The order of the low levels of He₂H₂⁴⁺ (T shape, R = 1.5 bohr)

Two electrons move in the continuum around fixed nuclei: He(1), He(2) and H(2) are each a distance R from H(1), with He(1) and He(2) opposite and H(2) at right angles to them, where R = 1.5. In atomic units Ĥ = h₁ + h₂ + 1/r₁₂, with h = −∇²/2 − 1/r_H(1) − 2/r_He(1) − 2/r_He(2) − 1/r_H(2). Energies omit the nuclear repulsion, 1/1.5 + 2·2/1.5 + 2·2/2.1213 + 4/3 ≈ 6.552. The point group is C2v, with H(1) at (0, 0, −0.25), He(1) at (0, 1.50, −0.25), He(2) at (0, −1.50, −0.25) and H(2) at (0, 0, 1.25). Levels are numbered 1¹A₁, 2¹A₁, … in each sector. How much of their order can be proved?

Bounds are rounded outwards (lower ones down, upper ones up). Gaps come from the printed numbers.

The states of h below −0.89 are counted by the eigenvalues above 1 of its Birman–Schwinger kernel. Expanding that in 2024 Sturmians, with a bound on the rest, shows that eigenvalue number 28 is at most 0.989, so there are only 27: 11×a₁ + 7×b₂ + 6×b₁ + 3×a₂. Gaussian orbitals |i⟩ approximate those, and 3×b₂ + 4×a₁ + 2×b₁ + a₂ more allow for correlation. Bounds on their residuals prove h ≥ Σ eᵢ|i⟩⟨i| − 0.89(1 − P), where P projects on all 37. These are the main ones used below, with their radius about the centre of charge, their mean inverse distance from each kind of centre (which shows where they sit) and their e:

orbital | √⟨r²⟩ | ⟨1/r_H(1)⟩ | ⟨1/r_He(1)⟩ | ⟨1/r_H(2)⟩ | e
1a₁ | 1.39 | 1.00 | 0.99 | 0.60 | −4.077
1b₂ | 1.63 | 0.70 | 1.21 | 0.49 | −3.790
2a₁ | 1.53 | 0.93 | 0.84 | 0.91 | −2.944
3a₁ | 1.66 | 0.93 | 0.58 | 0.82 | −2.523
1b₁ | 1.8 | 0.68 | 0.52 | 0.54 | −2.270
4a₁ | 2.4 | 0.58 | 0.47 | 0.46 | −1.858
2b₂ | 2.2 | 0.51 | 0.54 | 0.57 | −1.858
1a₂ | 2.3 | 0.50 | 0.52 | 0.42 | −1.759

Without repulsion a configuration has its bare energy, the sum of its e. A state with an electron outside P is only known to lie above −4.077 − 0.89 = −4.967, a ceiling on every bound from these orbitals. Bazley's projection restores part of the repulsion: by Cauchy–Schwarz, 1/r₁₂ is at least the operator that is (Q r₁₂ Q)⁻¹ on a set Q of configurations and 0 elsewhere, so that replacement lowers every level. Here Q holds all 1369 products, and the true Ĥ in the same space gives upper bounds (40 s). Each gap is relative to the level's distance below the one-electron ion at −4.073.

level | leading configuration (uncertified) | its bare energy | lower | upper | gap
1¹A₁ | (1a₁)² 82% | −4.077 − 4.077 = −8.154 | −7.556 | −7.534 | 0.64%
1³B₂ | 1a₁ 1b₂ 99% | −4.077 − 3.790 = −7.867 | −7.455 | −7.442 | 0.39%
1¹B₂ | 1a₁ 1b₂ 90% | −4.077 − 3.790 = −7.867 | −6.954 | −6.892 | 2.2%
2¹A₁ | (1b₂)² 65% | −3.790 − 3.790 = −7.580 | −6.840 | −6.784 | 2.1%
1³A₁ | 1a₁ 2a₁ 98% | −4.077 − 2.944 = −7.021 | −6.487 | −6.468 | 0.79%
3¹A₁ | 1a₁ 2a₁ 64% | −4.077 − 2.944 = −7.021 | −6.248 | −6.177 | 3.4%
2³B₂ | 1b₂ 2a₁ 97% | −3.790 − 2.944 = −6.734 | −6.242 | −6.223 | 0.88%
2³A₁ | 1a₁ 3a₁ 97% | −4.077 − 2.523 = −6.600 | −6.091 | −6.071 | 1.0%
2¹B₂ | 1b₂ 2a₁ 63% | −3.790 − 2.944 = −6.734 | −6.037 | −5.981 | 2.9%
4¹A₁ | 1a₁ 3a₁ 74% | −4.077 − 2.523 = −6.600 | −5.956 | −5.892 | 3.5%
1³B₁ | 1a₁ 1b₁ 97% | −4.077 − 2.270 = −6.347 | −5.872 | −5.853 | 1.1%
3³B₂ | 1b₂ 3a₁ 95% | −3.790 − 2.523 = −6.313 | −5.821 | −5.802 | 1.1%
1¹B₁ | 1a₁ 1b₁ 93% | −4.077 − 2.270 = −6.347 | −5.814 | −5.781 | 1.9%
3¹B₂ | 1b₂ 3a₁ 66% | −3.790 − 2.523 = −6.313 | −5.755 | −5.698 | 3.5%
1¹A₂ | 1b₂ 1b₁ 77% | −3.790 − 2.270 = −6.060 | −5.622 | −5.608 | 0.91%
1³A₂ | 1b₂ 1b₁ 86% | −3.790 − 2.270 = −6.060 | −5.612 | −5.597 | 0.98%
3³A₁ | 1a₁ 4a₁ 95% | −4.077 − 1.858 = −5.935 | −5.531 | −5.518 | 0.90%
5¹A₁ | 1a₁ 4a₁ 89% | −4.077 − 1.858 = −5.935 | −5.502 | −5.483 | 1.3%
4³B₂ | 1a₁ 2b₂ 93% | −4.077 − 1.858 = −5.935 | −5.486 | −5.469 | 1.2%
4¹B₂ | 1a₁ 2b₂ 84% | −4.077 − 1.858 = −5.935 | −5.446 | −5.414 | 2.4%
2³A₂ | 1a₁ 1a₂ 84% | −4.077 − 1.759 = −5.836 | −5.374 | −5.354 | 1.6%

The same calculation puts every other level at −5.346 or above, so exactly 11·1 + 10·3 = 41 states lie lower, counting each level's spin and spatial degeneracy. The proved order is 1¹A₁ < 1³B₂ < 1¹B₂ < 2¹A₁ < 1³A₁ < {3¹A₁, 2³B₂} < 2³A₁ < 2¹B₂ < 4¹A₁ < 1³B₁ < {3³B₂, 1¹B₁} < 3¹B₂ < {1¹A₂, 1³A₂} < 3³A₁ < {5¹A₁, 4³B₂} < 4¹B₂ < 2³A₂, with overlapping enclosures in braces. Repulsion puts 2³A₁ below 2¹B₂, although 1a₁ 3a₁ starts 0.134 above 1b₂ 2a₁.

Separate Temple–Lehmann bounds with correlated Gaussians narrow 1¹A₁ to [−7.5365527, −7.5364957], 1³B₂ to [−7.4432002, −7.4431876], 1¹B₂ to [−6.8987892, −6.8987192], 2¹A₁ to [−6.7910, −6.7899], 3¹A₁ to [−6.1898, −6.1865] and 4¹A₁ to [−5.9093, −5.9028]. That sharpens the order to 1¹A₁ < 1³B₂ < 1¹B₂ < 2¹A₁ < 1³A₁ < 2³B₂ < 3¹A₁ < 2³A₁ < 2¹B₂ < 4¹A₁ < 1³B₁ < {3³B₂, 1¹B₁} < 3¹B₂ < {1¹A₂, 1³A₂} < 3³A₁ < {5¹A₁, 4³B₂} < 4¹B₂ < 2³A₂.

Where one configuration makes up at least half of both a triplet and a singlet of the same symmetry, the best of these enclosures test Hund's rule. The means are those of the pure configuration in each spin:

configuration | levels | ⟨r₁₂⟩ | ⟨1/r₁₂⟩ | singlet − triplet | lower level
1a₁ 1b₂ | 1³B₂, 1¹B₂ | 2.59, 1.22 | 0.429, 1.12 | [0.5443984, 0.5444810] | triplet
1a₁ 2a₁ | 1³A₁, 3¹A₁ | 2.01, 1.78 | 0.563, 0.858 | [0.2782, 0.3005] | triplet
1b₂ 2a₁ | 2³B₂, 2¹B₂ | 2.36, 1.75 | 0.510, 0.836 | [0.186, 0.261] | triplet
1a₁ 3a₁ | 2³A₁, 4¹A₁ | 2.13, 1.89 | 0.542, 0.718 | [0.1617, 0.1882] | triplet
1a₁ 1b₁ | 1³B₁, 1¹B₁ | 2.24, 2.02 | 0.517, 0.630 | [0.039, 0.091] | triplet
1b₂ 3a₁ | 3³B₂, 3¹B₂ | 2.25, 2.12 | 0.525, 0.600 | [0.047, 0.123] | triplet
1b₂ 1b₁ | 1³A₂, 1¹A₂ | 2.30, 2.27 | 0.504, 0.551 | [−0.025, 0.004] | undecided
1a₁ 4a₁ | 3³A₁, 5¹A₁ | 2.63, 2.57 | 0.441, 0.511 | [0.016, 0.048] | triplet
1a₁ 2b₂ | 4³B₂, 4¹B₂ | 2.46, 2.41 | 0.485, 0.554 | [0.023, 0.072] | triplet